Random springs in a harmonic chain: the zero-point energy

Atoms of mass 1 on the infinite chain have one displacement x each. A site has 2 neighbours. A bond costs ½K(x_i − x_j)², with K = 1. Independently, with probability 1/3, each bond has its stiffness multiplied by 9.
Bound the quantum ground-state energy per atom, e, with ħ = 1.

Bounds and ranges, including those in percent, are rounded outwards (lower ends down, upper ends up). Gaps and other percentages come from the printed bounds.

Let ξ = 1 or 9 be the factor on a bond's stiffness, so that ξ_k = ⟨ξᵏ⟩ = 11/3, 83/3, 731/3, 6563/3, 59051/3. With D the force-constant matrix in mass-weighted coordinates, e = ½ tr √D per atom. This is 0.6365 to 0.6367 if every ξ = 1, and 1.9097 to 1.9100 if every ξ = 9. It is jointly concave in the ξ's and, as a trace norm, jointly convex in their square roots. By Jensen's inequality, the uniform crystal with ξ = 11/3 gives e ≤ 1.220, and that with ξ = 25/9 = ⟨√ξ⟩² gives e ≥ 1.060. The latter is also the energy of two pure domains, up to rounding.

At most μ₀ = 1 mode per atom can have ω > 0. The moments μ_k = tr Dᵏ per atom are sums over closed walks on the springs. Staying on one has the weight K(1/m_i + 1/m_j), and stepping to another at the same atom ±K/m. Using one bond j times brings a factor ξ_j:
μ₁ = 2ξ₁ = 22/3
μ₂ = 4ξ₂ + 2ξ₁² = 1238/9
μ₃ = 8ξ₃ + 12ξ₁ξ₂ = 9500/3
μ₄ = 16ξ₄ + 32ξ₁ξ₃ + 18ξ₂² + 4ξ₁²ξ₂ = 2129186/27
μ₅ = 32ξ₅ + 80ξ₁ξ₄ + 100ξ₂ξ₃ + 20ξ₁²ξ₃ + 20ξ₁ξ₂² = 55819508/27

Now 2e sums ω over the modes, and μ_k sums ω²ᵏ. By Hölder's inequality, e ≤ ½√(μ₀μ₁) ≤ 1.3541 and e ≥ ½√(μ₁³/μ₂) ≥ 0.8466. Polynomials that are nonnegative for ω ≥ 0 and have no odd power beyond ω, summed over the modes, do better:
(ω − 1.5)²(ω − 5)²(ω² + 13ω + 49.75) = ω⁶ − 62ω⁴ + 1636.9375ω² − 4119.375ω + 2798.4375 ≥ 0, so 8238.75e ≤ 2798.4375μ₀ + 1636.9375μ₁ − 62μ₂ + μ₃, or e ≤ 1.1460.
ω(ω − 3)²(ω − 5)²(79ω³ + 1264ω² + 7201ω + 15360) = 79ω⁸ − 5597ω⁶ + 145549ω⁴ − 2066175ω² + 3456000ω ≥ 0, so 6912000e ≥ 2066175μ₁ − 145549μ₂ + 5597μ₃ − 79μ₄, or e ≥ 0.9584.

Such polynomials with n double roots need the moments up to μ_2n, and the best roots are Gauss nodes. The moments are exact, from an expansion in the fluctuations of ξ with the listed number of terms.
n | μ_2n/μ_(2n−1) | terms | e ≥ | e ≤ | gap/upper bound | seconds from n − 1 to n
2 | 24.9 | 24 | 0.961 | 1.145 | 16% | 0.002
3 | 27.3 | 64 | 1.027 | 1.115 | 7.9% | 0.003
4 | 28.8 | 156 | 1.044 | 1.103 | 5.3% | 0.003
5 | 29.8 | 356 | 1.055 | 1.096 | 3.7% | 0.003
6 | 30.5 | 784 | 1.0606 | 1.0895 | 2.7% | 0.005
8 | 31.4 | 3536 | 1.0692 | 1.0860 | 1.5% | 0.02
10 | 32.0 | 15104 | 1.0725 | 1.0840 | 1.1% | 0.06
12 | 32.4 | 62656 | 1.0747 | 1.0828 | 0.75% | 0.3
14 | 32.8 | 255744 | 1.0758 | 1.0821 | 0.58% | 1
16 | 33.0 | 1034496 | 1.0769 | 1.0816 | 0.43% | 6
In all, 1.0769 ≤ e ≤ 1.0816.

The random mixture lies 1.4% to 2.0% above two pure domains. At other probabilities, with n = 15:
probability | μ₁ | μ₂ | e ≥ | e ≤ | excess over domains
0.1 | 3.6 | 42.48 | 0.7678 | 0.7730 | 0.4% to 1.3%
0.25 | 6 | 102 | 0.9672 | 0.9725 | 1.2% to 1.9%
0.5 | 10 | 214 | 1.2921 | 1.2972 | 1.4% to 1.9%
0.75 | 14 | 342 | 1.6068 | 1.6110 | 0.9% to 1.3%
0.9 | 16.4 | 426.48 | 1.7895 | 1.7929 | 0.3% to 0.6%